Extended Bose–Hubbard model on the chain at filling 1/2

Each site of the infinite chain holds any number of bosons, n = b†b. A site has 2 neighbours.
H = −Σ_⟨ij⟩ K_ij + 2 Σ_⟨ij⟩ n_i n_j + Σ u_i, with K_ij = b_i†b_j + h.c. and u = (3/2)n(n − 1).
Bound e, the lowest energy per site at mean density ⟨n⟩ = 1/2.

Bounds and percentage ranges are rounded outwards (lower ends down, upper ends up). Gaps and other percentages come from the printed numbers.

Anderson's bound writes H as a sum of overlapping cluster Hamiltonians h, each at least its lowest level. Single bonds need no chemical potential here. Each h conserves N = Σ n, so small N can be diagonalized (levels at or near the minimum are rounded down, to certified floors). For the tail of large N, h is bounded by a sum of one-site floors, since ±K_ij ≤ n_i + n_j, and n_i n_j ≥ 0.
A bond has h = −K₁₂ + 2n₁n₂ + ½(u₁ + u₂). On |1, 1⟩, |2, 0⟩ (symmetrized) it is [2, −2; −2, 3/2]. For N = 0…3 the lowest levels are 0, −1.0001, −0.266, 2.197. For whole n the floor is 0.75n² − 1.75n ≥ 0.6n − 1.7 on each end, so h ≥ 0.6N − 3.4, which is at least −1 from N = 4 on. So e ≥ −1.0001 ≥ −1.001.

For the star of bonds around a site, let h be 0.62u − 0.11n at the centre, plus the mean of 0.38u − 0.17n − K + 2n n_centre over its 2 neighbours. For N = 0…7 the lowest levels are 0, −0.8048, −0.8055, −0.425, 0.224, 1.178, 2.374, 3.893. For whole n the floor is 0.93n² − 2.04n ≥ n − 2.36 on the centre and 0.285n² − 0.87n ≥ n − 3.045 on each of 2 tips, so h ≥ N − 8.45, which is at least −0.45 from N = 8 on. The stars add up to H with u replaced by u − 0.28n, so e ≥ 0.14 − 0.8055 ≥ −0.666.

Trial states bound e from above. The best Gutzwiller product of one-site states that was found has probabilities P(0), P(1), … ≈ 0.547, 0.407, 0.044, 0.002, <0.001, … with |⟨b⟩| = 0.68. From its unrounded amplitudes, on-site energy 0.1459, neighbours' interaction 0.5 and hopping −0.9137 give e ≤ −0.267. Products of clusters of 2 sites, holding 1/2 of the bonds, give −0.394. Matrix-product states of bond dimension 2, 4, 8 and 12 give −0.530, −0.552, −0.555 and −0.556.

In the table, a cluster's bonds first have equal weights within a class, each with its share of its ends. Then each u, n, K_ij and n_i n_j gets its own weight. The chemical potential is optimized for every entry. Sectors up to the listed N are certified one by one, on symmetric states, which hold the lowest level by Perron–Frobenius. An asterisk means that the tail's floor is reached, so a higher N could do better. Gaps from the reweighted bounds to −0.556 are relative to T = 0.882, the size of the hopping energy in the matrix-product state.
clusters | sites | N ≤ | states in the largest sector | e ≥ (equal) | e ≥ (reweighted) | gap | seconds
bonds | 2 | 24 | 13 | −1.001 | −1.001 | 50% | 0.1
stars | 3 | 7 | 20 | −0.671 | −0.666 | 12% | 0.2
4 consecutive sites | 4 | 17 | 570 | −0.691 | −0.642* | 9.8% | 2
5 consecutive sites | 5 | 16 | 2445 | −0.624 | −0.600 | 5.0% | 2
6 consecutive sites | 6 | 25 | 71253 | −0.634 | −0.594* | 4.3% | 110
7 consecutive sites | 7 | 21 | 148148 | −0.605 | −0.580* | 2.7% | 220
8 consecutive sites | 8 | 15 | 85272 | −0.633* | −0.609* | 6.0% | 41

For the 7 consecutive sites, leaving the weights of n, of u or of the bonds unoptimized gives −0.580, −0.588 or −0.600. With all weights free, also making equivalent sites agree on every P(n) up to n = 4 adds nothing visible. Thus −0.580 ≤ e ≤ −0.556, and the Gutzwiller bound is too high by 32% to 36% of T.

With the hopping scaled by s, using reweighted 5 consecutive sites:
s | e ≥ | Gutzwiller e ≤ | its largest |⟨b⟩|
1/4 | −0.041 | 0.001 | 0
1/2 | −0.180 | 0.001 | 0
3/4 | −0.379 | −0.049 | 0.72
5/4 | −0.830 | −0.499 | 0.68
3/2 | −1.064 | −0.735 | 0.69
2 | −1.543 | −1.215 | 0.70
As e is concave in s, the true hopping energy at s = 1 is at least (−1.543 + 0.556)/1 = −0.987 and at most (−0.556 + 0.18)/0.5 = −0.752.